The Hartree–Fock weight in norbornene, from energy moments

Norbornene, C₇H₁₀, has the SMILES C1=CC2CCC1C2, whose order numbers its heavy atoms. The conformer taken has these (x, y, z) in Å and their images under x → −x: C1 (−0.67, 0.53, 1.39), C3 (1.13, −0.31, 0.21), C4 (0.78, 0.51, −1.08), C7 (0, −1.37, 0.18), H on C1 (−1.33, 1.12, 2.02), H on C3 (2.16, −0.68, 0.24), H on C4 (1.21, 1.52, −1.05), H on C4 (1.18, 0.01, −1.97), H on C7 (0, −1.98, −0.74), H on C7 (0, −2.02, 1.05). Ĥ is the Coulomb Hamiltonian of 8 electrons (44 more are frozen) in 8 orbitals: 15a′² 9a″² 10a″² 16a′² of Hartree–Fock (RHF) in cc-pVDZ, and the span of their 4 most occupied MP2 natural virtuals. Its rounded integrals define a finite-basis problem, not the continuum one. Energies are in mEh, with totals counted from E(RHF) = −270.881 Eh. The Fock levels are 15a′ −464, 9a″ −449, 10a″ −428 (28% on H), 16a′ −335, 11a″ 256, 17a′ 503, 12a″ 532 and 13a″ 631. Percentages are uncertified weights of orbitals on atoms (all H together) and, below, of vectors in excitations i → a of the RHF determinant (only the largest are listed).

ψ is the lowest of 900 ¹A′ states (in Cs), with energy E₀. Bound w = |⟨Φ|ψ⟩|², for the RHF determinant Φ, from its Lanczos coefficients a_k (diagonal) and b_k, which encode its energy moments, and a sharp floor under the second level. Bounds are rounded outwards. Widths are taken from the printed bounds; other table entries, intermediate steps and diagnostics use unrounded values.

As exceptions, (V/D)², the share of the variance and the share of the slack come from the printed numbers.

The second ¹A′ level (84% 10a″ → 11a″), rounded down, is β = 406. A verified Cholesky factorization of Ĥ − β plus a rank-one term proves that only ψ lies below it (this step needs the whole matrix, and is not timed below). So w is Φ's whole weight below 406. These are the heaviest excitations in ψ, each with the norm V and mean energy D of its part of ĤΦ, and the first-order weight (V/D)² (all uncertified):
excitation | coupling V | energy D | (V/D)² | weight in ψ
16a′² → 11a″² | 105 | 618 | 0.029 | 0.026
15a′ 16a′ → 11a″² | 29 | 871 | 0.0011 | 0.0015
16a′² → 11a″ 13a″ | 38 | 1020 | 0.0014 | 0.0014
15a′² → 12a″² | 52 | 1428 | 0.0013 | 0.0012
9a″² → 17a′² | 47 | 1355 | 0.0012 | 0.0011

Their V² make up 52% of the variance, b₁² = 187.31². With a₁ = 0, Cantelli's inequality gives w ≥ 406²/(406² + 187.31²) ≈ 0.824. Next, a₂ = 1151.06, so the Ritz values are 575.53 ∓ √(575.53² + 187.31²) = −29.71 and 1180.77. As E₀ is below the first, averaging (Ĥ − 1180.77)² in Φ gives w ≤ (187.31² + 1180.77²)/1210.48² ≈ 0.976 (Gauss). For the other side, the pivots of the Lanczos matrix minus β start from d₁ = −406, with d₂ = 1151.06 − 406 + 187.31²/406 = 831.5. Closing the chain with a* = β + b₂²/d₂ = 406 + 462.56²/831.5 = 663.3 makes β an eigenvalue, with the levels −39.6, 406 and 1448 (Gauss–Radau) and the lowest eigenvector (1, −0.2114, 0.1391). No spectrum with these moments has less weight below β (Chebyshev–Markov–Stieltjes), so w ≥ 1/(1 + 0.2114² + 0.1391²) ≈ 0.939.

Repeating this for 7 steps (3 ms to find a_k and b_k), the lowest levels also enclose E₀ (Lehmann, Ritz). The last column uses the uncertified w = 0.96056:
k | a_k | b_k | d_k | a* | E₀ ≥ | E₀ ≤ | w ≥ | w ≤ | width/(1 − w)
1 | 0 | 187 | −406 | 320 | −86.5 | 0 | 0.824 | 1 | 4.5
2 | 1151 | 463 | 831 | 663 | −39.6 | −29.7 | 0.939 | 0.976 | 0.94
3 | 1380 | 699 | 716 | 1088 | −36.3 | −33.9 | 0.953 | 0.965 | 0.30
4 | 2219 | 730 | 1131 | 878 | −35.24 | −34.83 | 0.9586 | 0.9614 | 0.071
5 | 2478 | 914 | 1600 | 928 | −35.022 | −34.948 | 0.96015 | 0.96072 | 0.014
6 | 2630 | 1044 | 1702 | 1047 | −34.982 | −34.967 | 0.96046 | 0.96060 | 0.0035
7 | 2791 | 1113 | 1744 | 1116 | −34.9742 | −34.9709 | 0.960539 | 0.960571 | 0.00081

At k = 3, 63% of the slack is in the lower bound, whose spectrum puts 0.027 at 406. The true second level has 0.00010, and the heaviest excited levels have 0.025 at 612 (93% 16a′² → 11a″²), 0.00089 at 1123 (16% 9a″² → 11a″²) and 0.00088 at 1382 (30% 15a′ 10a″ → 17a′ 12a″), uncertified. Lowering β to 186 or 53 would leave w ≥ 0.927 or 0.797. Knowing E₀ = −34.97 would give Eckart's w ≥ 406/440.97 ≈ 0.920, and Gordon's w ≤ 1/(1 + (34.97/187.31)²) ≈ 0.967, and then [0.9559, 0.9613] at k = 2, [0.9594, 0.9607] at k = 3 and [0.96037, 0.96058] at k = 4.